10 to 24 fermions held together by springs and a Gaussian core in one dimension

N identical fermions move in the one-dimensional continuum at zero total momentum, with H = Σpᵢ²/2m + Σv(rᵢⱼ) over all pairs and v(r) = r² + 8 exp(−(r/0.5)²). Units are ħ = m = 1. They have four spin states. Bound the bottom E of the spectrum when these hold 3 + 3 + 2 + 2, 4 + 4 + 4 + 4, 5 + 5 + 5 + 4 or 6 + 6 + 6 + 6 particles.

Bounds are rounded outwards (lower ones down, upper ones up). Gaps come from the printed numbers.

Pairs. At zero total momentum H is the sum over pairs of ap² + v with a = 2/N (Hall–Post), so an even pair is above that operator's lowest even level, and an odd pair above its lowest odd one. Even pairs outnumber odd ones by at most Σ(column − row) over the Young diagram whose columns are the spin populations.
Stars. H is also half the sum, over each choice of a central particle, of the others moving independently around it in ap² + v with a = 1/(N − 1) (Lévy-Leblond). They must fill its levels by Pauli's rule. Let Fₙ be the sum of the lowest n, and F′ₙ the same for particles that must vanish at the centre, which see each odd level twice. A spin state with n particles then contributes [(N − n)Fₙ + nF′ₙ₋₁]/2.
Upper bounds come from determinants of oscillator orbitals, the lowest being exp(−r²/2s). With Q quanta, their internal kinetic energy is (Q + (1/2)(N − 1))/2s, and their potential energy is a sum of Talmi integrals Iₖ, the means of v in the densities r²ᵏ exp(−r²/2s). As v is convex in r², any tangent α + λr² lies below it, and that solvable problem bounds E from the same side (envelope theory).

N = 3 + 3 + 2 + 2. At a = 1/5 the even and odd levels are at least 2.194 and 2.202. The diagram gives 5, so at least 20 of the 45 pairs are odd, and E ≥ 25 × 2.194 + 20 × 2.202 ≥ 98.89. At a = 1/9 the lowest states are at or above 1.937 (twice), 3.395 and 3.400, so E ≥ 7 F₃ + 3 F′₂ + 8 F₂ + 2 F′₁ = 7 × 7.269 + 3 × 3.874 + 8 × 3.874 + 2 × 1.937 ≥ 97.37. The determinant has Q = 8 and ⟨H⟩ = 6.25/s + (1409/64)I₀ + (253/16)I₁ − (33/32)I₂ + (105/16)I₃ + (105/64)I₄. At s = 0.476, I₀, I₁, … ≈ 4.12444, 2.18683, 2.53783, 3.36483, 4.29083, so ⟨H⟩ ≈ 13.13 + 151.89 and E ≤ 165.02. The tangent at r = 0.995 has α ≈ 0.7564 and λ ≈ 0.3900, so E ≥ 45α + 12.5√(20λ) ≥ 68.94.

N = 4 + 4 + 4 + 4. At a = 1/8 the even and odd levels are at least 1.983 and 1.985. The diagram gives 0, so at least 60 of the 120 pairs are odd, and E ≥ 60 × 1.983 + 60 × 1.985 ≥ 238.0. At a = 1/15 the lowest states are at or above 1.760 (twice), 2.923, 2.924 and 4.000, so E ≥ 24 F₄ + 8 F′₃ = 24 × 9.367 + 8 × 6.444 ≥ 276.3. The determinant has Q = 24 and ⟨H⟩ = 15.75/s + ⟨V⟩. At s = 0.336, ⟨H⟩ ≈ 46.88 + 408.94 and E ≤ 455.9. The tangent at r = 1.02 has α ≈ 0.6434 and λ ≈ 0.5014, so E ≥ 120α + 31.5√(32λ) ≥ 203.3.

N = 5 + 5 + 5 + 4. At a = 2/19 the even and odd levels are at least 1.916 and 1.917. The diagram gives −9, so at least 90 of the 171 pairs are odd, and E ≥ 81 × 1.916 + 90 × 1.917 ≥ 327.7. At a = 1/18 the lowest states are at or above 1.706 (twice), 2.778, 2.779, 3.772 and 3.773, so E ≥ 21 F₅ + 7.5 F′₄ + 7.5 F₄ + 2 F′₃ = 21 × 12.741 + 7.5 × 8.970 + 7.5 × 8.969 + 2 × 6.191 ≥ 414.4. The determinant has Q = 36 and ⟨H⟩ = 22.5/s + ⟨V⟩. At s = 0.292, ⟨H⟩ ≈ 77.1 + 587.2 and E ≤ 664.3. The tangent at r = 1.04 has α ≈ 0.5631 and λ ≈ 0.5771, so E ≥ 171α + 45√(38λ) ≥ 307.0.

N = 6 + 6 + 6 + 6. At a = 1/12 the even and odd levels are at least 1.832 and 1.832. The diagram gives −24, so at least 150 of the 276 pairs are odd, and E ≥ 126 × 1.832 + 150 × 1.832 ≥ 505.6. At a = 1/23 the lowest states are at or above 1.641 (twice), 2.601 (twice), 3.492 (twice) and 4.343, so E ≥ 36 F₆ + 12 F′₅ = 36 × 15.468 + 12 × 11.976 ≥ 700.5. The determinant has Q = 60 and ⟨H⟩ = 35.75/s + ⟨V⟩. At s = 0.245, ⟨H⟩ ≈ 145.9 + 959.3 and E ≤ 1105.2. The tangent at r = 1.06 has α ≈ 0.4910 and λ ≈ 0.6425, so E ≥ 276α + 71.5√(48λ) ≥ 532.5.

Summary. The first bound puts every pair in the even level. The gap is between the best lower bound and the upper one, relative to the trial state's kinetic energy.
N | no Pauli rule | parity | stars | envelope | upper bound | gap
3 + 3 + 2 + 2 | 98.73 | 98.89 | 97.37 | 68.94 | 165.02 | 504% (parity)
4 + 4 + 4 + 4 | 237.9 | 238.0 | 276.3 | 203.3 | 455.9 | 383% (stars)
5 + 5 + 5 + 4 | 327.6 | 327.7 | 414.4 | 307.0 | 664.3 | 324% (stars)
6 + 6 + 6 + 6 | 505.6 | 505.6 | 700.5 | 532.5 | 1105.2 | 277% (stars)